Free energy of a spin-1 Heisenberg cluster of seven sites

Quantum spins a, b, c, d, e, f, g of size 1 have H = ΣJ S·S′ = −(a·b + a·f + b·f + c·d + d·e) + a·g + b·c + e·f. With ħ and Boltzmann's constant 1, bound F = −T ln Z at T = 2.

Bounds are rounded outwards (lower ones down, upper ones up), and the gaps between them come from the printed numbers.

There are 3⁷ = 2187 states. With X = S(S + 1) = 2, the means mₙ of Hⁿ over them are m₁ = 0, m₂ = ΣJ²XX′/3 = (5×2² + 3×2²)/3 = 32/3 and, with one triangle, abf, m₃ = (2/3)ΣΠ(JX) − ΣJ³XX′/6 = (2/3)(−8) − (−8)/6 = −4. Exact integer traces give the next ones as 880/3, −9380/27, 318664/27, −2198308/81.

Adding angular momenta, −b·(a + f) ≥ −2, −a·f ≥ −1, a·g ≥ −2, b·c ≥ −2, −d·(c + e) ≥ −2 and e·f ≥ −2, so H ≥ −11. Likewise −(a·b + a·f + b·f) ≤ 3, a·g ≤ 1, b·c ≤ 1, −d·(c + e) ≤ 3 and e·f ≤ 1, so H ≤ 9.

Z/2187 is the mean over the spectrum of φ(x) = exp(−(1/2)x), whose derivatives alternate in sign. A Gauss, Radau or Lobatto rule replaces the spectrum by a few weighted nodes with the same first K moments. It fixes none, one or both of those two ends as nodes, and the others are the roots of an orthogonal polynomial. By Hermite's remainder it overestimates Z if it has a node at −11, and otherwise underestimates it.
K = 2: Radau gives (32/395) φ(−11) + (363/395) φ(32/33) ≈ 19.82 + 0.57, so F ≥ −21.411.
   Radau gives (243/275) φ(−32/27) + (32/275) φ(9) ≈ 1.598 + 0.001, so F ≤ −16.319.
K = 3: Lobatto gives 0.04119 φ(−11) + 0.8891 φ(−52/265) + 0.06973 φ(9) ≈ 10.08 + 0.98 + 0.0008, so F ≥ −20.188.
   Gauss, from the roots of 24x² + 9x − 256, gives 0.4713 φ(−3.459) + 0.5287 φ(3.084) ≈ 2.657 + 0.113, so F ≤ −17.418.
K = 4: Radau, from the roots of 2549x² − 3451x − 22916, gives 0.013211 φ(−11) + 0.5784 φ(−2.397) + 0.4084 φ(3.751) ≈ 3.233 + 1.917 + 0.063, so F ≥ −18.683.
   Radau, from the roots of 1769x² + 4269x − 14596, gives 0.33546 φ(−4.322) + 0.63897 φ(1.909) + 0.025571 φ(9) ≈ 2.912 + 0.246 + 0.0003, so F ≤ −17.680.
K = 5: Lobatto, from the roots of 686223x² + 432908x − 5902024, gives 0.00752145 φ(−11) + 0.4467373 φ(−3.265044) + 0.52944 φ(2.6342) + 0.01630 φ(9) ≈ 1.84044 + 2.28585 + 0.14184 + 0.00018, so F ≥ −18.284.
   Gauss, from the roots of 28845x³ + 31548x² − 781407x − 221132, gives 0.165395 φ(−5.64899) + 0.6062 φ(−0.2806) + 0.22838 φ(4.8359) ≈ 2.7873 + 0.6975 + 0.0203, so F ≤ −17.889.
K = 6: Radau, from the roots of x³ − 1.2091x² − 23.972x + 13.036, gives 0.0032156 φ(−11) + 0.25347 φ(−4.608) + 0.57365 φ(0.5357) + 0.16966 φ(5.281) ≈ 0.787 + 2.538 + 0.439 + 0.012, so F ≥ −18.038.
   Radau, from the roots of x³ + 3.6579x² − 20.902x − 28.824, gives 0.11115 φ(−6.2610) + 0.5442 φ(−1.208) + 0.3370 φ(3.811) + 0.007663 φ(9) ≈ 2.544 + 0.996 + 0.050 + 9×10⁻⁵, so F ≤ −17.936.

Twenty traces took 4 s. Gaps are relative to −T ln 2187 − F, which is 2.59 at the last row's midpoint, and K = 11 is skipped.
K | F ≥ | F ≤ | gap
6 | −18.038 | −17.936 | 3.9%
7 | −17.994 | −17.963 | 1.2%
8 | −17.9745 | −17.9680 | 0.25%
9 | −17.9716 | −17.9699 | 0.066%
10 | −17.97052 | −17.97024 | 0.011%
12 | −17.9703519 | −17.9703440 | 0.00031%
13 | −17.9703483 | −17.9703468 | 5.8×10⁻⁵%
For the lower bound at K = 6, the floor −9.31 from a certified diagonalization gives −18.005.

The susceptibility has χT = tr M²e^(−H/T)/Z, with M = ΣSᶻ. The same rules bound that trace, on the spectrum weighted by M², and it is divided by the opposite bound on Z. The mean of M² over all states is ΣX/3 = 14/3, that of M²H is (2/9)ΣJXX′ = −16/9, and higher powers of H give 1120/27, −376/9, 77392/81, −14456/9. With K = 12:
T | F ≥ | F ≤ | χT ≥ | χT ≤
8 | −62.196 | −62.195 | 4.814 | 4.815
4 | −32.104 | −32.103 | 4.787 | 4.788
2 | −17.971 | −17.970 | 4.256 | 4.257
1 | −12.171 | −12.165 | 2.74 | 2.77
1/2 | −10.47 | −10.17 | 0.81 | 2.99